A ground-state bootstrap for a spin-½ chain with XYY, ZX and Z terms

Each site n ∈ ℤ has a spin ½, with Pauli matrices Xₙ, Yₙ, Zₙ, and

H = Σₙ [XₙYₙ₊₁Yₙ₊₂ + 0.25 ZₙXₙ₊₁ − 0.5 Zₙ].

Without a trial state, bound ⟨XₙYₙ₊₁Yₙ₊₂⟩ and the energy per site, e, in every translation-invariant ground state.

Bounds are rounded outwards (lower ones down, upper ones up). Widths and percentages come from the printed bounds.

A ground state is stationary and no local operator A can lower its energy, so ⟨[H, A]⟩ = 0 and ⟨A†[H, A]⟩ ≥ 0. Here

[H, Xₙ] = 2i(−0.5Yₙ + 0.25YₙXₙ₊₁ − Xₙ₋₂Yₙ₋₁Zₙ − Xₙ₋₁ZₙYₙ₊₁),
[H, Yₙ] = 2i(0.5Xₙ + 0.25Zₙ₋₁Zₙ − 0.25XₙXₙ₊₁ + ZₙYₙ₊₁Yₙ₊₂),
[H, Zₙ] = 2i(−0.25Zₙ₋₁Yₙ + Xₙ₋₂Yₙ₋₁Xₙ + Xₙ₋₁XₙYₙ₊₁ − YₙYₙ₊₁Yₙ₊₂).

A semidefinite program over locally translation-invariant density matrices on four spins gives only ⟨XₙYₙ₊₁Yₙ₊₂⟩ ≤ 0.708. Each line adds one equation, or the real part of one inequality, rescaled and with its strings translated to the origin. It was picked for its gain and brevity, from up to 12 violated ones tried at that step. Its value at the previous optimum and the program's new bound follow.
- A = Z₁: ⟨Z₁X₂ + 12X₁Y₂Y₃⟩ ≤ 0 (was 8.49), and now ⟨XₙYₙ₊₁Yₙ₊₂⟩ ≤ 0.059.
- A = X₁Z₂ + iY₁Z₂: ⟨4Z₁ − Z₁X₂ − 20X₁Y₂Y₃ + 8Z₁X₂Y₃Y₄⟩ ≥ 4 (was −0.47), and still ⟨XₙYₙ₊₁Yₙ₊₂⟩ ≤ 0.059.
- A = 2X₂ + iY₂ − X₁X₂: ⟨4X₁ + 7Z₁ − 4X₁Z₂ + 7Y₁Y₂ − 4Z₁X₂ − X₁X₃ − 22X₁Y₂Y₃ + 2X₁Z₂X₃⟩ ≥ 4 (was −2.91), and now ⟨XₙYₙ₊₁Yₙ₊₂⟩ ≤ 0.051.
- A = X₂ − Z₂ − Z₁Z₂: ⟨Z₁ + 3X₁X₂ − 2Z₁X₂ − Z₁Z₂ − 4Y₁Y₃ − 28X₁Y₂Y₃ − Z₁X₂X₃ − 3Z₁Y₂Y₃ − 4X₁Y₂X₃Y₄ − 8Z₁X₂Y₃Y₄ − 4Z₁Z₂Y₃Y₄⟩ ≥ 0 (was −4.62), and now ⟨XₙYₙ₊₁Yₙ₊₂⟩ ≤ 0.045.

Starting afresh from e ≤ 0.911:
- A = 2X₁Y₂ + iY₁Y₂: ⟨10Z₁ − 3Z₁X₂ − 4Z₁Z₂ − 28X₁Y₂Y₃ + 2Z₁Z₂X₃ + 8Z₁X₂Y₃Y₄⟩ ≥ 4 (was −26.86), and now e ≤ 0.210.
- A = 3Y₂ + Z₁Y₂: ⟨6X₁ − 20Z₁ + 21Z₁X₂ − 12Z₁Z₂ + 52X₁Y₂Y₃ + 6Z₁Z₂X₃ + 24Z₁X₂Y₃Y₄⟩ ≤ 0 (was 37.83), and now e ≤ 0.028.
- A = X₁X₂ + 2iY₁X₂ − Y₁Y₂: ⟨4X₁ + 16Z₁ − 8Z₁X₂ − 8Z₁Z₂ − Z₁X₃ − 16X₁Y₂Y₃ − 4Y₁X₂Y₃ + 2Z₁X₂Z₃ + 2Z₁Z₂X₃⟩ ≥ 8 (was −13.84), and now e ≤ −0.080.
No short condition was found that clearly improves ⟨XₙYₙ₊₁Yₙ₊₂⟩ ≥ −0.708.

The state may be averaged over complex conjugation and over the Pauli strings that commute with H, which settles many equations. With the remaining ones that fit the window (for single strings A within it), and the inequalities of all A on k adjacent spins, the bounds are as follows. Widths are those of e, relative to the estimate |e| ≈ 0.80656 from the trial state below.

spins | k | equations | ⟨XₙYₙ₊₁Yₙ₊₂⟩ | e | width / |e| | time
3 | 1 | 2 | −1 to −0.019 | −1.213 to −0.175 | 129% | 0.04 s
4 | 2 | 8 | −0.708 to −0.090 | −0.891 to −0.335 | 69% | 0.08 s
5 | 3 | 32 | −0.547 to −0.321 | −0.8189 to −0.559 | 32% | 1 s
6 | 3 | 129 | −0.531 to −0.331 | −0.8185 to −0.565 | 31% | 20 s

A matrix-product state of bond dimension 32 has ⟨XₙYₙ₊₁Yₙ₊₂⟩ = −0.3881 and proves e ≤ −0.80656. On five spins:

conditions | ⟨XₙYₙ₊₁Yₙ₊₂⟩
equations only | −0.566 to 0.566
equations, k = 1 | −0.566 to −0.071
equations, k = 2 | −0.564 to −0.138
equations, k = 3 | −0.547 to −0.321
e ≤ −0.80656 only | −0.500 to −0.348
equations, k = 3, e ≤ −0.80656 | −0.459 to −0.381

The interval from commutators, of width 0.226, is 1.5 times wider than the one from the trial energy, of width 0.152. On five spins positivity alone gives e ≥ −0.8199, and commutators raise that to −0.8189, closing about 7% of its gap to −0.80656. Without a trial state, the best bounds are −0.531 ≤ ⟨XₙYₙ₊₁Yₙ₊₂⟩ ≤ −0.331 and −0.8185 ≤ e ≤ −0.565. They come from the first table's row for six spins. The programs' certificates are not printed.